Bose–Hubbard model on the breathing kagome lattice at filling 2/3

Each site of the infinite breathing kagome lattice (up and down triangles share corners) holds any number of bosons, n = b†b. A site has 2 up bonds and 2 down bonds.
H = −Σ_up K_ij − 3 Σ_down K_ij + Σ u_i, with K_ij = b_i†b_j + h.c. and u = 8n(n − 1).
Bound e, the lowest energy per site at mean density ⟨n⟩ = 2/3.

Bounds and percentage ranges are rounded outwards (lower ends down, upper ends up). Gaps and other percentages come from the printed numbers.

Anderson's bound writes H as a sum of overlapping cluster Hamiltonians h, each at least its lowest level. A chemical potential handles the density: replacing u by v = u + 1.9n shifts e by 19/15. Each h conserves N = Σ n, so small N can be diagonalized (levels at or near the minimum are rounded down, to certified floors). For the tail of large N, h is bounded by a sum of one-site floors, since ±K_ij ≤ n_i + n_j.
An up bond has h = −K₁₂ + (1/8)(v₁ + v₂). On |1, 1⟩, |2, 0⟩ (symmetrized) it is [0.475, −2; −2, 2.475]. For N = 0…2 the lowest levels are 0, −0.7626, −0.761. For whole n the floor is n² − 1.7625n ≥ n − 1.7625 on each end, so h ≥ N − 3.525, which is at least −0.525 from N = 3 on.
A down bond has 3 times the h of an up bond.
So e ≥ −19/15 − 0.7626 − 2.2878 ≥ −4.318.

For the star of bonds around a site, let h be 0.55u + 0.88n at the centre, plus the mean of 0.11u + 0.17n − K over its 2 up neighbours, plus the mean of 0.34u + 0.86n − 3K over its 2 down neighbours. For N = 0…8 the lowest levels are 0, −1.615, −2.274, −2.5289, −2.525, −2.201, −1.531, −0.557, 0.761. For whole n the floor is 4.4n² − 7.52n ≥ 1.4n − 4.52 on the centre, 0.44n² − 0.855n ≥ 1.4n − 2.805 on each of 2 tips and 1.36n² − 2.43n ≥ 1.4n − 2.47 on each of 2 tips, so h ≥ 1.4N − 15.07, which is at least −2.47 from N = 9 on. The stars add up to H with u replaced by u + 1.91n, so e ≥ −191/150 − 2.5289 ≥ −3.803.

Trial states bound e from above. The best Gutzwiller product of one-site states that was found has probabilities P(0), P(1), … ≈ 0.404, 0.527, 0.067, 0.002, <0.001, … with |⟨b⟩| = 0.75. From its unrounded amplitudes, on-site energy 1.1702 and hopping −4.4711 give e ≤ −3.300. Products of clusters of 2 sites, holding 1/6 of the up bonds and 1/3 of the down bonds, give −3.351. Those of 3 sites, holding all the down bonds, give −3.523.

In the table, a cluster's bonds first have equal weights within a class, each with its share of its ends. Then each u, n and bond gets its own weight. The chemical potential is optimized for every entry. Sectors up to the listed N are certified one by one, on symmetric states, which hold the lowest level by Perron–Frobenius. A double star is a bond and every bond that touches it. A star's rim is the bonds among its tips. 'With all neighbours' adds every adjacent site, and all bonds among them. An asterisk means that the tail's floor is reached, so a higher N could do better. Gaps from the reweighted bounds to −3.523 are relative to T = 4.52, the size of the hopping energy in the cluster product.
clusters | sites | N ≤ | states in the largest sector | e ≥ (equal) | e ≥ (reweighted) | gap | seconds
bonds | 2, 2 | 24 | 13 | −4.315 | −4.315 | 18% | 0.2
triangles | 3, 3 | 5 | 5 | −4.165 | −4.165 | 14% | 0.08
stars | 5 | 9 | 245 | −3.814 | −3.801 | 6.2% | 0.5
stars with their rims | 5 | 9 | 245 | −3.848 | −3.794 | 6.0% | 0.4
double stars | 7, 7 | 13 | 4750 | −3.753 | −3.720 | 4.4% | 3
bonds with all neighbours | 7, 7 | 13 | 4750 | −3.790 | −3.717 | 4.3% | 4
triangles with all neighbours | 9, 9 | 16 | 26598 | −3.784 | −3.683* | 3.5% | 19

For the triangles with all neighbours, leaving the weights of n, of u or of the bonds unoptimized gives −3.702, −3.740 or −3.780. With all weights free, also making equivalent sites agree on every P(n) up to n = 4 gives −3.682. Thus −3.682 ≤ e ≤ −3.523, and the Gutzwiller bound is too high by 4.9% to 8.5% of T.

With the hopping scaled by s, using reweighted bonds with all neighbours:
s | e ≥ | Gutzwiller e ≤ | its largest |⟨b⟩|
1/4 | −0.674 | −0.531 | 0.56
1/2 | −1.558 | −1.278 | 0.66
3/4 | −2.590 | −2.226 | 0.72
5/4 | −4.901 | −4.449 | 0.77
3/2 | −6.121 | −5.642 | 0.78
2 | −8.627 | −8.108 | 0.79
As e is concave in s, the true hopping energy at s = 1 is at least (−8.627 + 3.523)/1 = −5.104 and at most (−3.523 + 1.558)/0.5 = −3.93.